A donor in a square quantum well in a strong magnetic field

A unit charge sits at the origin, and the electron is kept to −2 < z < 2 by hard walls, with no image forces. In effective atomic units the nonrelativistic electron has H = ½(p + A)² − 10 − 1/r, with A = 10(−y, x, 0), so B = 20, and the lowest Landau level is at 0. In the 3D continuum, enclose E, the lowest level with L_z = 0.

Bounds, including those on constants and percentages, are rounded outwards (lower ones down, upper ones up), as are the least and greatest depths. Gaps and percentages come from the printed numbers.

Binding is measured from the empty well's lowest level, (1/32)π² ≈ 0.30843.

The Landau level n costs 20n. Let Vₙ(z) be the attraction's element between levels 0 and n. A unit charge at the origin has V₀ = √10·g, with ζ = √10·|z| and g = √π exp(ζ²) erfc ζ. That peaks at √(10π) ≤ 5.61, where (Vₙ/V₀)² = 1/4, 9/64 and 25/256 for n = 1, 2, 3, and falls as 1/|z| − 0.05/|z|³. On n ≥ 1, a computed matrix norm gives 1/r ≤ 1.61n√B, so the attraction and E use at most 1.61/√20 + 0.30843/20 ≤ 0.38 of those levels' cost. Completing the square on them puts E between the lowest levels of the 1D wells V₀ and
  W = V₀ + Y/0.62,  Y = Σ Vₙχₙ over all n ≥ 1.
Freezing z gives χₙ = Vₙ/(20n), and Schur's test allows the smoothed χₙ = (20n + ½p_z²)⁻¹Vₙ, taken on the whole line. The table's Y is summed from unrounded Vₙ.
z | axial attraction | V₀ | V₁ | V₂ | frozen Y | smoothed Y
0 | ∞ | 5.60 | 2.80 | 2.1 | 0.69 | 0.35
0.075 | 13.3 | 4.37 | 1.68 | 1.1 | 0.19 | 0.15
0.15 | 6.67 | 3.53 | 1.06 | 0.56 | 0.067 | 0.069
0.3 | 3.33 | 2.48 | 0.469 | 0.18 | 0.012 | 0.017
0.6 | 1.67 | 1.50 | 0.132 | 0.027 | 8.8e-4 | 0.0014
1.5 | 0.667 | 0.653 | 0.0131 | 7.4e-4 | 8.6e-6 | 1.0e-5

The nodes of u″ = −q²u, q² = 2(depth + ε), count the levels below ε. Take ε = −2.56 with the frozen W's greatest depth in each step, and ε = −1.89 with V₀'s least. Start from u′(0) = 0, by symmetry, and carry q and u′/u unrounded.
z | greatest | q | final u′/u | least | q | final u′/u
0 to 0.03 | 6.73 | 2.89 | −0.251 | 5.05 | 2.51 | −0.190
0.03 to 0.07 | 5.7 | 2.51 | −0.508 | 4.43 | 2.25 | −0.397
0.07 to 0.11 | 4.78 | 2.11 | −0.700 | 3.93 | 2.02 | −0.569
0.11 to 0.16 | 4.14 | 1.78 | −0.890 | 3.43 | 1.75 | −0.745
0.16 to 0.21 | 3.54 | 1.40 | −1.03 | 3.02 | 1.50 | −0.891
0.21 to 0.27 | 3.09 | 1.03 | −1.17 | 2.63 | 1.22 | −1.04
0.27 to 0.36 | 2.67 | 0.469 | −1.33 | 2.19 | 0.775 | −1.20
0.36 to 0.45 | 2.22 | 0.825i | −1.44 | 1.87 | 0.200i | −1.34
0.45 to 0.6 | 1.89 | 1.16i | −1.58 | 1.49 | 0.894i | −1.53
0.6 to 0.8 | 1.51 | 1.45i | −1.69 | 1.16 | 1.21i | −1.78
0.8 to 2 | 1.18 | 1.66i | −5.47 | 0.493 | 1.67i | 6.15 (after a node)
With 0 and 1 nodes in z > 0, −2.56 ≤ E ≤ −1.89.

With fine steps, and χ₁ to χ_N smoothed and used in the trial f(z)(|0⟩ + Σχₙ|n⟩):
N | lower | upper | gap/binding | seconds
0 | −2.28 | −2.13 | 6.0% | 0.2
1 | −2.251 | −2.178 | 2.9% | 0.2
3 | −2.244 | −2.190 | 2.2% | 0.2
10 | −2.242 | −2.194 | 1.9% | 0.2
40 | −2.241 | −2.195 | 1.8% | 0.2
Relative gaps use the electron's binding energy at the best upper bound, 2.50343. The adiabatic approximation, which keeps V₀ alone, has its level between −2.140 and −2.139. So the fine steps account for a gap of at most 0.040%, and that approximation misses between 2.1% and 4.1% of the binding.

The adiabatic state has ⟨V₀⟩ ≈ 2.78 and √⟨z²⟩ ≈ 0.464 (uncertified), and rms distance from the axis √(2/20) ≈ 0.316.

Varying the lower wall's z at fixed width:
lower wall's z | lower | upper
0 | −0.3845 | −0.3828
−0.5 | −1.446 | −1.405
−1 | −2.099 | −2.050
−1.5 | −2.223 | −2.177
−2 | −2.241 | −2.195